Cutting dibenzofuran into fragments: lower bounds in the Hubbard model

The molecule is C₁₂H₈O, with the SMILES c1ccc2c(c1)oc1ccccc12. Its 13 heavy atoms, numbered in that order, have one π orbital each, and the 15 bonds are 1–2–3–4–5–6, 7–8–…–13, 1–6, 4–13, 5–7 and 8–13. The Hamiltonian is H = −t Σ hᵢⱼ + Σ εᵢnᵢ + U Σ nᵢ↑nᵢ↓, where hᵢⱼ = Σσ (c†ᵢσ cⱼσ + h.c.) hops along a bond. Here t = 1 and U = 8, so energies are in units of t. The site energy εᵢ is −6 on oxygen 7, and 0 elsewhere.

We bound E₀, the lowest energy of this finite lattice model with 14 π electrons, using interacting pieces of at most six atoms.

Bounds are rounded outwards (lower ones down, upper ones up). Gaps and percentages come from the printed numbers.

From above, the best determinant found, which breaks spin symmetry with |n↑ − n↓| up to 0.94, gives −7.519 and a matrix-product state of bond dimension 200 gives E₀ ≤ −8.616, with a hopping energy of −8.91. For a lower bound, put xᵢ = nᵢ − 1 and qᵢ = xᵢ²/2. Since Σxᵢ = 1, the on-site terms equal 8Σqᵢ − 6x₇ − 2, and any multiple μ(Σxᵢ − 1) can be subtracted. If H is cut into pieces, E₀ is at least the sum of their lowest eigenvalues, each taken over all electron numbers N and spins S (Anderson's bound).

Start with the stars (an atom and its neighbours). Each term is shared equally among those of the 13 pieces that contain it. Here μ = 2.4, which leaves a constant of 0.4. Like pieces share a row.

piece | how many | N, S | energy ≥
−0.5(h₁₂ + h₂₃) + (8/3)(q₁ + q₂ + q₃) − 0.8(x₁ + x₂ + x₃) | 4 | 3, 1/2 | −0.499
−0.5(h₁₆ + h₅₆) + (8/3)(q₁ + q₆) + 2q₅ − 0.8(x₁ + x₆) − 0.6x₅ | 4 | 3, 1/2 | −0.530
−0.5(h₃₄ + h₄₅ + h₄,₁₃) + (8/3)q₃ + 2(q₄ + q₅ + q₁₃) − 0.8x₃ − 0.6(x₄ + x₅ + x₁₃) | 2 | 4, 1 | −0.786
−0.5(h₄₅ + h₅₆ + h₅₇) + 2(q₄ + q₅) + (8/3)(q₆ + q₇) − 0.6(x₄ + x₅) − 0.8x₆ − 2.8x₇ | 2 | 5, 1/2 | −2.181
−0.5(h₅₇ + h₇₈) + 2(q₅ + q₈) + (8/3)q₇ − 0.6(x₅ + x₈) − 2.8x₇ | 1 | 4, 0 | −1.748

So E₀ ≥ 0.4 − 4×0.499 − 4×0.530 − 2×0.786 − 2×2.181 − 1.748 = −11.398. The pieces' ground states disagree: ⟨h₃₄⟩ is 0.78 in {3, 4, 5, 13} but 1.03 in {2, 3, 4} (the symmetry-averaged trial state has 0.62), and ⟨q₅⟩ is 0.042 in {5, 7, 8} but 0.111 in {4, 5, 6, 7} (the trial state has 0.052). Moving a little of a term to the piece where it contributes the higher energy raises the sum.

The next table tunes the shares, then adds a free-electron piece that spans the whole graph (its minimum is −Σ|one-electron levels|), and then lets overlapping pieces trade terms Sᵢ·Sⱼ, xᵢxⱼ and longer hops that cancel in the sum. Each entry has its own tuned μ.

pieces | how many | atoms in each | equal | tuned | free piece | trades | gap/hopping energy | seconds
bonds | 15 | 2 | −16.61 | −16.12 | −15.21 | −15.21 | 74% | 1.7
stars | 13 | 3–4 | −11.40 | −9.87 | −9.87 | −9.78 | 13% | 3.5
connected triples | 21 | 3 | −12.14 | −10.66 | −10.66 | −10.61 | 22% | 5.9
pentagons and hexagons | 3 | 5–6 | −9.80 | −9.61 | −9.61 | −9.61 | 11% | 7.2
connected sets of four | 34 | 4 | −11.69 | −9.56 | −9.56 | −9.38 | 8.6% | 25
bonds with all their neighbours | 15 | 4–6 | −10.98 | −9.29 | −9.29 | −9.13 | 5.8% | 31

For the bonds with all their neighbours, the three steps remove 71%, 0% and 7% of the equal shares' gap. The connected sets of four end above the pentagons and hexagons, although the latter have up to six atoms.

Here is a whole certificate on the bonds with all their neighbours, with the shares from the column “tuned” rounded. Here μ = 0.22, which leaves a constant of −1.78. Copies are images under the symmetry (1↔10, 2↔11, 3↔12, 4↔13, 5↔8, 6↔9). A piece's slack is its mean in the symmetry-averaged trial state less its bound.

piece | copies | N, S | energy ≥ | slack
−0.29h₁₂ − 0.54h₂₃ − 0.22h₃₄ + 0.45q₁ + 4.11q₂ + 3.74q₃ − 0.09q₄ + 0.02x₂ − 0.04x₃ | 2 | 5, 1/2 | −0.405 | 0.042
−0.46h₁₂ − 0.23h₁₆ − 0.24h₂₃ + 3.43q₁ + 3.45q₂ + 0.24q₃ + 0.14q₆ − 0.12x₁ − 0.08x₂ − 0.11(x₃ + x₆) | 2 | 5, 1/2 | −0.363 | 0.039
−0.25h₁₂ − 0.53h₁₆ − 0.27h₅₆ + 3.86q₁ + 0.24q₂ + 0.13q₅ + 3.91q₆ − 0.16x₁ − 0.1x₂ − 0.09x₅ − 0.23x₆ | 2 | 4, 0 | −0.409 | 0.044
−0.24h₁₆ − 0.13h₄₅ − 0.38h₅₆ − 0.2h₅₇ + 0.26q₁ + 0.13q₄ + 2.25q₅ + 3.3q₆ + 1.03q₇ + 0.06x₁ + 0.07x₄ − 0.01x₅ − 0.04x₆ − 0.6x₇ | 2 | 6, 0 | −0.416 | 0.043
−0.22h₂₃ − 0.44h₃₄ − 0.21(h₄₅ + h₄,₁₃) + 0.2q₂ + 3.46q₃ + 3.07q₄ + 0.22q₅ + 0.17q₁₃ − 0.06(x₂ + x₁₃) − 0.13x₃ − 0.19x₄ − 0.07x₅ | 2 | 5, 1/2 | −0.391 | 0.062
−0.33(h₃₄ + h₅₇) − 0.57h₄₅ − 0.29h₄,₁₃ − 0.25h₅₆ + 0.55q₃ + 4.47q₄ + 3.93q₅ + 0.46q₆ + 1.3q₇ + 0.12q₁₃ + 0.06x₃ − 0.08x₄ + 0.02x₅ + 0.16x₆ − 0.75x₇ + 0.05x₁₃ | 2 | 6, 0 | −0.684 | 0.092
−0.01(h₃₄ + h₄₅ + h₈,₁₃ + h₁₂,₁₃) + 0.01(q₃ + q₅ + q₈ + q₁₂) + 0.12(q₄ + q₁₃) − 0.01(x₄ + x₁₃) | 1 | 6, 0 or 6, 1 | −0.020 | 0.009
−0.08h₄₅ − 0.1h₅₆ − 0.3h₅₇ − 0.17h₇₈ + 0.01q₄ + 1.44q₅ + 0.19q₆ + 1.67q₇ + 0.02q₈ − 0.05x₅ − 1.76x₇ − 0.02x₈ | 2 | 5, 1/2 | −1.089 | 0.024

So E₀ ≥ −1.78 − 2×0.405 − 2×0.363 − 2×0.409 − 2×0.416 − 2×0.391 − 2×0.684 − 0.020 − 2×1.089 = −9.314. The slacks of all copies add up to 0.701, which is this certificate's gap up to rounding, and 26% of that lies in the piece on {3, 4, 5, 6, 7, 13} and its image. The best entry in the table of all the cuts gives −9.13 ≤ E₀ ≤ −8.616.